Spin conditions in density-matrix bounds: H₂BB, (4e, 6o)

The model geometry, chosen for the triplet, is planar C2v, with these bond lengths in Å: B1–B2 1.60; B2–H1, B2–H2 1.21. Angle: H1–B2–H2 122°. H is the Coulomb Hamiltonian of 4 electrons in the 6 natural orbitals of a CASSCF/def2-SVP solution, averaged equally over ³B₁ and ¹A₁, with 4 inner orbitals (3 a₁, 1 b₂) kept full. This finite model is defined by its integrals in double precision, and its lower bounds say nothing about the continuum.

Orbitals (C2v labels; main atomic weights):
1 (a₁): σ(B1–B2); B1 2s 44%, B2 2p 35%
2 (a₁): on B1; B1 2p 59%, B1 2s 34%
3 (b₁): π(B1–B2); B1 2p 78%, B2 2p 22%
4 (b₂): B1 2p
5 (b₁): π*(B1–B2); B2 2p 51%, B1 2p 16%, non-valence 33%
6 (a₁): σ*(B1–B2); B1 2p 27%, B2 2p 18%, B2 2s 17%, non-valence 21%

The determinant Φ with occupations |211000⟩ and unpaired spins up lies at −50.3391 hartree. E is H's lowest triplet eigenvalue, in millihartree (mEh) from there, and −E will be called the correlation energy. How much does each way of imposing the spin tighten the lower bound, and can the bounds order the triplet and the singlet of this H?

Energy bounds are rounded outwards (lower ones down, upper ones up). The gaps and percentages that follow come from the printed numbers, and are rounded up where marked ≤.

⟨H⟩ is linear in the one- and two-electron density matrices (the moments), so its minimum under conditions that every state obeys is a lower bound, here certified in interval arithmetic. The minimizing moments are called the optimum. With annihilators a, occupations n = a†a and their total N, ⟨B†B⟩ ≥ 0 for any linear combination B of monomials aa (D), a†a† (Q) or a†a (G). For aaa (T1) or a†aa (T2), the three-electron terms cancel in ⟨B†B + BB†⟩ ≥ 0. T2′ is ⟨B†B + CC†⟩ ≥ 0, where C is of type a†aa and B adds single annihilators to it.

Full CI (30 ³B₁ functions) gives a state Ψ with the leading weights |211000⟩ 0.968, |120010⟩ 0.0062, |101200⟩ 0.0060, |102010⟩ 0.0038, |011200⟩ 0.0027, |111001⟩ 0.0027 and occupations 1.965, 0.994, 0.995, 0.018, 0.015, 0.013. Ψ proves E ≤ −29.875 and is numerically exact, so a lower bound's gap to that is its own slack. The lowest singlet (¹A₁, led by |220000⟩ 0.879, |202000⟩ 0.056) is at most −13.536 and the lowest quintet (⁵A₂, led by |111100⟩ 0.964, |110110⟩ 0.029) is at most 209.0.

With only ⟨X(N − 4)⟩ = 0, for X = 1 or a†a, every spin is admitted. ⟨X(S_z − 1)⟩ = 0 admits every S ≥ 1. ⟨S²⟩ = 2 on spin-averaged moments admits mixtures, such as 2/3 singlet and 1/3 quintet (2/3×0 + 1/3×6 = 2). Those trial states give 2/3×(−13.536) + 1/3×209.0 ≈ 60.6, which is above E, so this mixture does no harm. One can also fix ⟨S²⟩ together with any S_z of the triplet. In the top component, S_z = 1, which is Ψ's and has 3 ↑ and 1 ↓ electrons, ⟨S₋S₊⟩ = 2 − 1×2 = 0, so ⟨XS₊⟩ = 0 as well.

Lower bounds on E, with gaps over the correlation energy:
imposed | moments | DQG | DQG+T1 | DQG+T1+T2′ | seconds | ⟨S²⟩ at DQG
no spin | 135 | −43.53 (46%) | −40.96 (37%) | −30.393 (1.7%) | 0.03/0.05/0.2 | 1.67
S², averaged | 135 | −39.36 (32%) | −37.36 (25%) | −30.380 (1.7%) | 0.04/0.06/0.2 | 2.00
S_z = 1 alone | 314 | −30.421 (1.8%) | −30.028 (0.51%) | −29.876 (≤ 0.0034%) | 0.09/0.2/0.9 | 2.00
S², S_z = 0 | 314 | −36.39 (22%) | −34.83 (17%) | −30.063 (0.63%) | 0.09/0.2/0.9 | 2.00
S², S_z = 1, S₊ | 314 | −30.393 (1.7%) | −30.001 (0.42%) | −29.876 (≤ 0.0034%) | 0.1/0.2/0.9 | 2.00

The top component closes 95% of the averaged DQG gap. In a true triplet, the projection theorem gives that component's n↑, n↓ = n/2 ± 1/2 ⟨s·S⟩ for an orbital with occupation n and spin s. At the DQG optima (uncertified):
orbital | n↑, n↓ in Ψ | top component | averaged n | averaged ⟨s·S⟩ | implied n↑, n↓
1 | 0.993, 0.972 | 0.992, 0.971 | 1.942 | 0.018 | 0.980, 0.962
2 | 0.984, 0.010 | 0.984, 0.010 | 1.004 | 0.979 | 0.992, 0.013
3 | 0.990, 0.005 | 0.987, 0.005 | 0.979 | 0.983 | 0.981, −0.002
4 | 0.009, 0.009 | 0.013, 0.009 | 0.044 | 0.018 | 0.031, 0.013
5 | 0.015, 0.001 | 0.014, 0.001 | 0.017 | 0.002 | 0.010, 0.008
6 | 0.010, 0.003 | 0.010, 0.003 | 0.015 | −0.001 | 0.007, 0.008
No triplet has n₃↓ = −0.002.

Even in the top component, the DQG optimum violates T1, for example on orbitals 1 [σ(B1–B2)], 3 [π(B1–B2)] and 5 [π*(B1–B2)]. For B = a₅↑a₃↑a₁↓ (braces are anticommutators), {B†, B} = n₁↓n₃↑n₅↑ + (1−n₁↓)(1−n₃↑)(1−n₅↑) = 1 − n₁↓ − n₃↑ − n₅↑ + n₁↓n₃↑ + n₁↓n₅↑ + n₃↑n₅↑ has the mean 0.0008 in Ψ, but −0.0010 in that optimum. Alone, this inequality gives E ≥ −30.372, closing 4.1% of the gap.

There too, the DQG optimum violates T2, for example on orbitals 3 [π(B1–B2)] and 4 [B1 2p]. For B = a†₄↓a₄↑a₃↑, {B†, B} = n₃↑n₄↑(1−n₄↓) + (1−n₃↑)(1−n₄↑)n₄↓ = n₄↓ + n₃↑n₄↑ − n₃↑n₄↓ − n₄↑n₄↓ has the rounded mean 0.0000 in Ψ, but −0.0013 in that optimum. Alone, this inequality gives E ≥ −30.348, closing 8.7% of the gap.

With averaged moments, the DQG optimum violates T1, for example on orbitals 2 [on B1] and 4 [B1 2p]. For B = a₄↑a₂↓a₂↑, {B†, B} = n₂↑n₂↓n₄↑ + (1−n₂↑)(1−n₂↓)(1−n₄↑) = 1 − n₂↑ − n₂↓ − n₄↑ + n₂↑n₂↓ + n₂↑n₄↑ + n₂↓n₄↑ has the mean 0.008 in the averaged Ψ, but −0.003 in that optimum.

The singlet is bounded with averaged moments and ⟨S²⟩ = 0. With the top component's bounds and the two trial energies, that encloses its height above the triplet.
conditions | singlet ≥ | at least | at most
DQG | −19.12 | −19.12 − (−29.875) = 10.755 | −13.536 − (−30.393) = 16.857
DQG+T1 | −17.44 | −17.44 − (−29.875) = 12.435 | −13.536 − (−30.001) = 16.465
DQG+T1+T2′ | −13.641 | −13.641 − (−29.875) = 16.234 | −13.536 − (−29.876) = 16.340
DQG proves that the triplet is the lower of the two in these orbitals, and the last rung pins the splitting to a width of 0.106, or 0.65% of the trial energies' difference.